A spin-5 Bose gas with collision energies 0, 7, 8, 9, 0, 7: bounds for all particle numbers

N bosons of spin f = 5 share one spatial mode, so each has 11 states. With n_F the number of pairs of total spin F = 0, 2, 4, 6, 8, 10,
H = 7 n₂ + 8 n₄ + 9 n₆ + 7 n₁₀.
Bound the ground-state energy E_N for every N, and the energy per pair e = lim 2E_N/N².

Bounds are rounded outwards (lower ones down, upper ones up). Gaps and percentages come from the printed numbers.

The energy per pair is linear in the fractions x_F of pairs with each F, and any condensate bounds it from above. In one Zeeman state the x_F are squared Clebsch–Gordan coefficients, and the energies are about 7 for |5⟩, 3.684 for |4⟩, 5.890 for |3⟩, 6.176 for |2⟩, 6.141 for |1⟩ and 5.512 for |0⟩. The lowest has x = (0, 0, 0, 0, 9/19, 10/19) and the energy 70/19. Among all superpositions of two Zeeman states, the following have the two lowest interior minima. The state √p |5⟩ + √(1 − p) |2⟩ has at most 7 p² + 6.1758 (1 − p)² + (56/19) p(1 − p), which is at most 4.015 at p = 23/50. The state √p |5⟩ + √(1 − p) |1⟩ has at most 7 p² + 6.1409 (1 − p)² + (1418/323) p(1 − p), which is at most 4.362 at p = 0.451. A search over all 11 amplitudes finds nothing below the best of these, so e ≤ 3.685, with x ≈ (0, 0, 0, 0, 0.474, 0.526).

For k = 1, …, 10, the rank-k multipole's square, N + 2 Σ R_k(F) n_F with the 6j symbol R_k(F) = 11{5 5 F; 5 5 k}, isn't negative. So G_k = Σ R_k(F) x_F ≥ −1/(N − 1), which tends to 0. Minimizing over the x_F under such conditions bounds e from below. Start from e ≥ 0 at x₀ = 1, and each time impose the violated one that gains most. Only the closest runners-up are named.
1. G₃ = (−2730 x₀ − 1232 x₂ + 805 x₄ + 1036 x₆ − 924 x₈ + 900 x₁₀)/2730 is −1 there. Imposing G₃ ≥ 0 gives e ≥ 3.546, at x₈ = 75/152 and x₁₀ = 77/152. In its place, G₁ (which was −1.0) would give no gain, G₅ (which was −1.0) would give no gain and G₇ (which was −1.0) would give no gain.
All 10 now hold. As Σ x_F = 1,
7 x₂ + 8 x₄ + 9 x₆ + 7 x₁₀ = 539/152 + (3185/304) G₃ + (2107/304) x₀ + (3731/456) x₂ + (131/96) x₄ + (337/228) x₆,
so for every N, (539/152) N(N − 1) − (3185/304) N ≤ 2E_N ≤ (70/19) N(N − 1).

Unrounded, the best condensate has, for k ≤ 8, G₁ ≈ 0.53, G₂ ≈ 0.092, G₃ ≈ 0.013, G₄ ≈ 0.15, G₅ ≈ 0.23, G₆ ≈ 0.17, G₇ ≈ 0.080, G₈ ≈ 0.023. With its energy rounded up to 3.685, the excess of 0.139 over 3.546 comes from the certificate's terms (multiplier times value in the unrounded state), led by (3185/304)·0.0132 for G₃ (99%). The other 1% is rounding.

Any q of the bosons have at least the q-particle ground energy, so that energy per pair also bounds e. It can be taken for the plain H, or after subtracting the best multiples of the G_k.
q | levels | e ≥, plain | e ≥, with G_k | gap | time
2 | 6 | 0.000 | 3.546 | 7.2% | 1 ms
3 | 18 | 1.842 | 3.546 | 7.2% | 30 ms
4 | 55 | 2.456 | 3.546 | 7.2% | 50 ms
6 | 338 | 2.947 | 3.546 | 7.2% | 0.1 s
Gaps are shares of 371/66 − 3.685, the gain over the mean pair energy. So 3.546 ≤ e ≤ 3.685. With the energy capped at that upper bound, the linear program proves that the optimal condensate has x₀ ≤ 0.016 and a spin per boson, √(30 G₁), of 3.33 to 4.01.

At finite N, the bounds on E_N are:
N | ≥ (same certificate) | ≥ (linear program at this N) | ≤ (diagonalization) | ≤ (condensate)
5 | 9.2 | 10.9 | 27.7 | 36.9
6 | 21.7 | 23.2 | 44.3 | 55.3
8 | 57.3 | 57.6 | 88.5 | 103.2
9 | 80.5 | 80.5 | 116.1 | 132.7
12 | 171.1 | 171.1 | 221.1 | 243.2